SU(3) electrons at fillings 1/2, 3/5 and 3/2 of the lowest Landau level, with softened Coulomb repulsion

Electrons with three degenerate flavours on the infinite plane are confined to the lowest Landau level, with ν particles per flux quantum. Lengths are in magnetic lengths ℓ, and energies in e²/ℓ. The Coulomb law is softened over a length 2. The pair potential is v(r) = 1/√(r² + 4), with transform v̂(k) = 2π exp(−2k)/k. We bound ε, the least interaction energy per particle less the uniform mean field, over all flavour states, in this projected model.

Bounds are rounded outwards: lower ones and their terms down, and upper ones (the trial states' energies) up. Gaps and percentages come from the printed numbers.

The guiding centres Rⱼ have a structure factor s = ⟨|Σⱼ exp(ik·Rⱼ)|²⟩/N ≥ 0, averaged over angles and without the mean density's peak. Write x = k² and [f] = ∫s f exp(−x/2) dx. A particle has on average aₘ = 2ν − 2(−1)ᵐ + [Lₘ] ≥ 0 partners of relative angular momentum m, with Laguerre's Lₘ(x). Swapping a pair's flavours gives −(−1)ᵐ, so the SU(3) generators' structure factor, also nonnegative, has moments [Lₘ]′ = 16/3 − (4/3)aₘ for even m and −16/3 + (2/3)aₘ for odd m. With U = v̂/(4π), ε = ε₀ + [U]/2, where ε₀ = −½∫U exp(−x/2) dx = −0.21069, rounded down. Since s ≥ 0, any W ≤ U has [W] ≤ [U], and any Y ≥ 0 has [Y] ≥ 0. A certificate is a W whose moment the constraints bound from below. Interval arithmetic proves each inequality for all x > 0.

ν = 1/2.
W = 0.0132L₀ + 0.0029L₁ = 0.0161 − 0.0029x ≤ U

x | 0.5 | 1 | 2 | 4 | 7 | 10 | 15
U | 0.1719 | 0.0677 | 0.0209 | 0.0046 | 0.0010 | 0.0003 | 0.0001
W | 0.0147 | 0.0132 | 0.0103 | 0.0045 | −0.0042 | −0.0129 | −0.0274

So [W] = 0.0206 − 0.0322ν + 0.0132a₀ + 0.0029a₁, and ε ≥ −0.21069 + 0.00225 = −0.20844.

ν = 3/5.
W = 0.00814L₀ + 0.0014L₁ = 0.00954 − 0.0014x ≤ U

x | 0.5 | 1 | 2 | 5 | 7 | 10 | 15
U | 0.1719 | 0.0677 | 0.0209 | 0.0026 | 0.0010 | 0.0003 | 0.0001
W | 0.0088 | 0.0081 | 0.0067 | 0.0025 | −0.0003 | −0.0045 | −0.0115

So [W] = 0.01348 − 0.01908ν + 0.00814a₀ + 0.0014a₁, and ε ≥ −0.21069 + 0.00101 = −0.20968.

ν = 3/2. No short certificate was found that gains much.

Upper bounds come from Hartree–Fock states with full flavours and one partly filled. Uniform occupation f of a flavour gives its particles fε₀.

State | ν = 1/2 | ν = 3/5 | ν = 3/2
uniform occupation | −0.1053 | −0.1264 | −0.1755
stripes | −0.1851 (period 4.6) | −0.1896 (period 4.7) | −0.2021 (period 4.6)
triangular Wigner crystal | −0.1899 | −0.1958 (of holes) | −0.2037
triangular crystal of 2-particle bubbles | −0.1891 | −0.1929 (of holes) | −0.2035

Optimized lower bounds follow, first from the pair constraints up to a given m, and last with one group of them left out.

Constraints | ν = 1/2 | ν = 3/5 | ν = 3/2 | Time
s ≥ 0 alone | −0.2107 | −0.2107 | −0.2107 | –
m ≤ 1 | −0.2084 | −0.2097 | −0.2107 | 0.04 s
m ≤ 3 | −0.2084 | −0.2097 | −0.2107 | 0.05 s
m ≤ 5 | −0.2084 | −0.2097 | −0.2107 | 0.05 s
m ≤ 7 | −0.2084 | −0.2096 | −0.2107 | 0.07 s
m ≤ 11 | −0.2084 | −0.2096 | −0.2107 | 0.1 s
m ≤ 15 | −0.2084 | −0.2096 | −0.2107 | 0.1 s
m ≤ 19 | −0.2084 | −0.2096 | −0.2107 | 0.2 s
m ≤ 18 without aₘ ≥ 0 | −0.2107 | −0.2107 | −0.2107 | –
m ≤ 19 without the flavour channel | −0.2084 | −0.2096 | −0.2107 | –

With gaps relative to the best trial energy:
At ν = 1/2, −0.2084 ≤ ε ≤ −0.1899 (9.7%); at maximal polarization, the pair constraints of the one partly filled flavour give ε ≥ −0.2079.
At ν = 3/5, −0.2096 ≤ ε ≤ −0.1958 (7.0%); at maximal polarization, the pair constraints of the one partly filled flavour give ε ≥ −0.2071.
At ν = 3/2, −0.2107 ≤ ε ≤ −0.2037 (3.4%); at maximal polarization, the pair constraints of the one partly filled flavour give ε ≥ −0.2098.

The first amplitudes at the relaxations' optima are uncertified, and 0 means under 0.0005. They're left out for ν = 3/2.

m | 0 | 1 | 2 | 3 | 4 | 5 | 6 | 7
pseudopotential Vₘ | 0.379 | 0.311 | 0.267 | 0.237 | 0.215 | 0.198 | 0.184 | 0.173
ν = 1/2: aₘ with pair constraints | 0 | 0 | 0.20 | 4.64 | 1.12 | 0 | 0 | 0
in the best trial state | 0 | 1.18 | 0 | 2.57 | 0 | 1.99 | 0 | 1.50
ν = 3/5: aₘ with pair constraints | 0 | 0 | 2.41 | 3.68 | 0 | 0 | 0 | 0
in the best trial state | 0 | 1.72 | 0 | 2.67 | 0 | 2.74 | 0 | 2.19